Positive operators on three qubits: is AB + BA ≥ 0?

X, Y, Z are Pauli matrices, and a string is a product of them. Show that A and B are nonnegative, and decide whether AB + BA ≥ 0, as it would be for numbers.
  (a) A = 5 − 3Z₁X₃ + 2Y₂Y₃; B = 6 − X₁ − 3Z₁Z₂ + 2Z₁Z₃
  (b) A = 5 − Z₁X₃ − 3Y₂Y₃; B = 6 + X₁ − 3Z₁Z₂ − 2Z₁Z₃
  (c) A = 4 − Z₁X₃ − 3Y₂Y₃; B = 8 − X₁ − 3Z₁Z₂ + 4Z₁Z₃
  (d) A = 6 − 4Z₁X₃ − Y₂Y₃; B = 6 + 3X₁ + 2Z₁Z₂ + 2Z₁Z₃

Bounds are rounded outwards (lower ones down, upper ones up).

(a) A sum Σ aP of mutually anticommuting strings squares to Σ a², so it is at least −√(Σ a²). Splitting the terms into such groups,
  −3Z₁X₃ + 2Y₂Y₃ ≥ −√(9 + 4) = −√13
and A ≥ 5 − √13 ≥ 1.39. Likewise
  −X₁ − 3Z₁Z₂ ≥ −√(1 + 9) = −√10
  2Z₁Z₃ ≥ −2
and B ≥ 4 − √10 ≥ 0.83. If A and B commuted, that would settle it. But AB − BA = 6iY₁X₃ + 12iY₃ − 12iZ₁X₂Y₃ + 8iZ₁Y₂X₃.

Anticommuting pairs drop out of the symmetric product: AB + BA = 60 + 18Z₂X₃ − 36Z₁X₃ − 4X₁Y₂Y₃ + 24Y₂Y₃ − 10X₁ − 30Z₁Z₂ + 20Z₁Z₃. The question is whether M = AB + BA = 60 + 2H is nonnegative, where H = 9Z₂X₃ − 18Z₁X₃ − 2X₁Y₂Y₃ + 12Y₂Y₃ − 5X₁ − 15Z₁Z₂ + 10Z₁Z₃.

Take the state (unnormalized, with Z = 1 on ↑):
  2|↑↑↑⟩ + 6|↑↑↓⟩ − |↑↓↑⟩ − |↓↑↓⟩ + 6|↓↓↑⟩ − 2|↓↓↓⟩ on sites 1, 2 and 3, with ⟨X₁⟩ = ⟨Y₂Y₃⟩ = −12/41, ⟨Z₁Z₂⟩ = 39/41, ⟨Z₁X₃⟩ = ⟨Z₂X₃⟩ = 24/41, ⟨Z₁Z₃⟩ = −31/41, ⟨X₁Y₂Y₃⟩ = 1
This gives ⟨H⟩ = 9·(24/41) − 18·(24/41) − 2 + 12·(−12/41) − 5·(−12/41) − 15·(39/41) + 10·(−31/41) = −1277/41 ≤ −31.1463. Then ⟨M⟩ = 60 + 2·(−1277/41) = −94/41 ≤ −2.2926, so the inequality is false. M's least eigenvalue (uncertified) is about −2.561.

(b) Grouping the terms,
  −Z₁X₃ − 3Y₂Y₃ ≥ −√(1 + 9) = −√10
and A ≥ 5 − √10 ≥ 1.83. Likewise
  X₁ − 3Z₁Z₂ ≥ −√(1 + 9) = −√10
  −2Z₁Z₃ ≥ −2
and B ≥ 4 − √10 ≥ 0.83. But AB − BA = −2iY₁X₃ − 4iY₃ + 18iZ₁X₂Y₃ + 12iZ₁Y₂X₃.

Now AB + BA = 60 + 6Z₂X₃ − 12Z₁X₃ − 6X₁Y₂Y₃ − 36Y₂Y₃ + 10X₁ − 30Z₁Z₂ − 20Z₁Z₃. The question is whether M = AB + BA = 60 + 2H is nonnegative, where H = 3Z₂X₃ − 6Z₁X₃ − 3X₁Y₂Y₃ − 18Y₂Y₃ + 5X₁ − 15Z₁Z₂ − 10Z₁Z₃.

Take the state:
  7|↑↑↑⟩ + |↑↑↓⟩ − 2|↑↓↓⟩ + 2|↓↑↑⟩ + |↓↓↑⟩ − 7|↓↓↓⟩ on sites 1, 2 and 3, with ⟨X₁⟩ = ⟨Y₂Y₃⟩ = 14/27, ⟨Z₁Z₂⟩ = 23/27, ⟨Z₁X₃⟩ = ⟨Z₂X₃⟩ = 7/27, ⟨Z₁Z₃⟩ = 22/27, ⟨X₁Y₂Y₃⟩ = 1
This gives ⟨H⟩ = 3·(7/27) − 6·(7/27) − 3 − 18·(14/27) + 5·(14/27) − 15·(23/27) − 10·(22/27) = −283/9 ≤ −31.4444. Then ⟨M⟩ = 60 + 2·(−283/9) = −26/9 ≤ −2.8888, so the inequality is false. M's least eigenvalue is about −3.099.

(c) Grouping the terms,
  −Z₁X₃ − 3Y₂Y₃ ≥ −√(1 + 9) = −√10
and A ≥ 4 − √10 ≥ 0.83. Likewise
  −X₁ + 4Z₁Z₃ ≥ −√(1 + 16) = −√17
  −3Z₁Z₂ ≥ −3
and B ≥ 5 − √17 ≥ 0.87. But AB − BA = 2iY₁X₃ + 8iY₃ + 18iZ₁X₂Y₃ − 24iZ₁Y₂X₃.

Now AB + BA = 64 + 6Z₂X₃ − 16Z₁X₃ + 6X₁Y₂Y₃ − 48Y₂Y₃ − 8X₁ − 24Z₁Z₂ + 32Z₁Z₃. The question is whether M = AB + BA = 64 + 2H is nonnegative, where H = 3Z₂X₃ − 8Z₁X₃ + 3X₁Y₂Y₃ − 24Y₂Y₃ − 4X₁ − 12Z₁Z₂ + 16Z₁Z₃.

Take the state:
  |↑↑↑⟩ + 6|↑↑↓⟩ + 2|↑↓↑⟩ − 2|↓↑↓⟩ − 6|↓↓↑⟩ + |↓↓↓⟩ on sites 1, 2 and 3, with ⟨X₁⟩ = −24/41, ⟨Z₁Z₂⟩ = 33/41, ⟨Z₁X₃⟩ = ⟨Z₂X₃⟩ = 12/41, ⟨Z₁Z₃⟩ = −31/41, ⟨Y₂Y₃⟩ = 24/41, ⟨X₁Y₂Y₃⟩ = −1
This gives ⟨H⟩ = 3·(12/41) − 8·(12/41) + 3·(−1) − 24·(24/41) − 4·(−24/41) − 12·(33/41) + 16·(−31/41) = −1555/41 ≤ −37.9268. Then ⟨M⟩ = 64 + 2·(−1555/41) = −486/41 ≤ −11.8536, so the inequality is false. M's least eigenvalue is about −12.064.

(d) Grouping the terms,
  −4Z₁X₃ − Y₂Y₃ ≥ −√(16 + 1) = −√17
and A ≥ 6 − √17 ≥ 1.87. Likewise
  3X₁ + 2Z₁Z₂ ≥ −√(9 + 4) = −√13
  2Z₁Z₃ ≥ −2
and B ≥ 4 − √13 ≥ 0.39. But AB − BA = −24iY₁X₃ + 16iY₃ − 4iZ₁X₂Y₃ − 4iZ₁Y₂X₃.

Now AB + BA = 72 − 16Z₂X₃ − 48Z₁X₃ − 6X₁Y₂Y₃ − 12Y₂Y₃ + 36X₁ + 24Z₁Z₂ + 24Z₁Z₃. The question is whether M = AB + BA = 72 + 2H is nonnegative, where H = −8Z₂X₃ − 24Z₁X₃ − 3X₁Y₂Y₃ − 6Y₂Y₃ + 18X₁ + 12Z₁Z₂ + 12Z₁Z₃.

Take the state:
  |↑↑↑⟩ + 3|↑↓↑⟩ + 7|↑↓↓⟩ − 6|↓↑↑⟩ + 3|↓↑↓⟩ + |↓↓↑⟩ − 2|↓↓↓⟩ on sites 1, 2 and 3, with ⟨X₁⟩ = −34/109, ⟨Z₁Z₂⟩ = −97/109, ⟨Z₁X₃⟩ = 82/109, ⟨Z₁Z₃⟩ = −63/109, ⟨Y₂Y₃⟩ = −32/109, ⟨Z₂X₃⟩ = −74/109, ⟨X₁Y₂Y₃⟩ = 106/109
This gives ⟨H⟩ = −8·(−74/109) − 24·(82/109) − 3·(106/109) − 6·(−32/109) + 18·(−34/109) + 12·(−97/109) + 12·(−63/109) = −4034/109 ≤ −37.0091. Then ⟨M⟩ = 72 + 2·(−4034/109) = −220/109 ≤ −2.0183, so the inequality is false. M's least eigenvalue is about −2.143.